The transverse-field Ising model on a 9-site fragment of the face-centred cubic lattice, at Γ = 1.5

With Pauli matrices on 9 sites, H = C − Γ Σ Xᵢ and C = Σ J ZᵢZⱼ over 13 bonds:
J = 2 on 5–7
J = 1 on 1–6, 2–8, 5–9
J = −1 on 1–8, 2–7, 3–5, 3–9, 4–5, 4–9, 5–6, 6–8, 7–8
Bound the lowest energy E₀.

Bounds are rounded outwards (lower ones down, upper ones up), and the values g(b) are rounded down before they are summed. Errors come from the printed bounds.

C is least, −8, in 8 configurations, such as {1,2,7,8} down, which frustrates 2–8, 5–9, 6–8. So −8 − 9×1.5 = −21.5 ≤ E₀ ≤ −13.5, the energy with every X = 1. Give each site half of its bonds' energy, of size at most ½Σ|J|. Xᵢ anticommutes with that, so E₀ ≥ −4×√(1.5² + 1²) − 2×√(1.5² + 1.5²) − 2×√(1.5² + 2²) − √(1.5² + 3²) ≥ −19.808. That ignores frustration. Sharing out only 0.6C, and bounding the rest by C's minimum, E₀ ≥ −0.4×8 − 4×√(1.5² + 0.6²) − 2×√(1.5² + 0.9²) − 2×√(1.5² + 1.2²) − √(1.5² + 1.8²) ≥ −19.346.

No off-diagonal element is positive, so E₀ ≥ min Hψ/ψ over configurations, for any ψ > 0 (Barta). Take ψ = r^(C/2) with r = 0.774. If flipping site i raises C by 2bᵢ, then Hψ/ψ = Σ g(bᵢ) with g(b) = −b/2 − 1.5×0.774ᵇ, which is at least −3.323 at b = 6, −2.539 at 4, −2.196 at 3, −1.899 at 2, −1.661 at 1, −1.5 at 0, −1.438 at −1, −1.504 at −2, −1.735 at −3, −2.18 at −4, −3.977 at −6. The worst configuration at each value of C:
C | configurations | down spins of the worst | Hψ/ψ
−8 | 8 | {1,2,7,8} | 2g(4) + 3g(2) + 2g(1) + 2g(0) ≥ −17.097
−6 | 42 | {3,4,5,6} | g(6) + g(4) + g(2) + g(1) + 4g(0) + g(−1) ≥ −16.86
−4 | 74 | {2,7,8} | 2g(4) + 2g(2) + g(1) + g(0) + g(−1) + 2g(−2) ≥ −16.483
−2 | 104 | {1,3,4,5,6} | g(6) + g(4) + 3g(0) + 2g(−1) + 2g(−2) ≥ −16.246
0 | 96 | {1,2,8} | 3g(2) + 2g(1) + g(0) + 2g(−2) + g(−4) ≥ −15.707
2 | 60 | {1,6,7} | 3g(2) + g(1) + g(0) + 2g(−2) + g(−3) + g(−4) ≥ −15.781
4 | 68 | {2,8} | 2g(2) + g(1) + g(0) + g(−1) + 2g(−2) + 2g(−4) ≥ −15.765
6 | 40 | {2,3,4,6} | 2g(2) + g(0) + g(−1) + 3g(−2) + g(−3) + g(−6) ≥ −16.96
8 | 8 | {1,2,3,4,8} | g(2) + g(1) + 4g(−2) + g(−3) + 2g(−4) ≥ −15.671
10 | 10 | {2,3,4,6,8} | g(1) + g(0) + 4g(−2) + g(−3) + g(−4) + g(−6) ≥ −17.069
12 | 2 | {2,3,4,8} | g(−1) + 4g(−2) + g(−3) + 3g(−4) ≥ −15.729
So Barta's bound is E₀ ≥ −17.097.

The eigenvector certifies −15.68377 ≤ E₀ ≤ −15.68376. It has mean X ≈ 0.86, and weight ≈ 0.15 on the 8 minima of C. Optimized Barta and Rayleigh bounds, with sizes counted after symmetry, and errors from that upper end relative to the 2.18376 that it gains below −13.5:
  log ψ ∝ C (1 parameter): −17.092 (64%) and −15.602 (3.7%)
  a weight per bond (11 parameters): −16.627 (43%) and −15.623 (2.8%)
  + ZᵢZⱼ at distance 2 (23 parameters): −15.983 (14%) and −15.6801 (0.17%)
  + all ZᵢZⱼ (29 parameters): −15.921 (11%) and −15.6812 (0.12%)
  + any function of each bᵢ (38 parameters, 0.1 s): −15.767 (3.8%) and −15.68299 (0.035%)
Minimizing ⟨H⟩ subject only to ⟨O†O⟩ ≥ 0 needs no enumeration. It gives −15.880 (9.0%; 95 moments) with O spanned by 1 and single Paulis, −15.880 (9.0%; 196 moments) with bond ZZ too and −15.6895 (0.26%; 1121 moments, 0.8 s) with all bond strings.

The two simple lower bounds at other fields, each retuned, with wC shared out among the sites and the rest bounded by C's minimum:
Γ | w | anticommutation ≥ | r | Barta ≥ | E₀ ≤
0.25 | 0.1 | −9.90 | 0.541 | −9.04 | −8.54
1 | 0.4 | −15.57 | 0.716 | −13.50 | −12.05
3 | 1 | −30.82 | 0.862 | −29.19 | −28.19
10 | 1 | −91.26 | 0.9523 | −90.78 | −90.38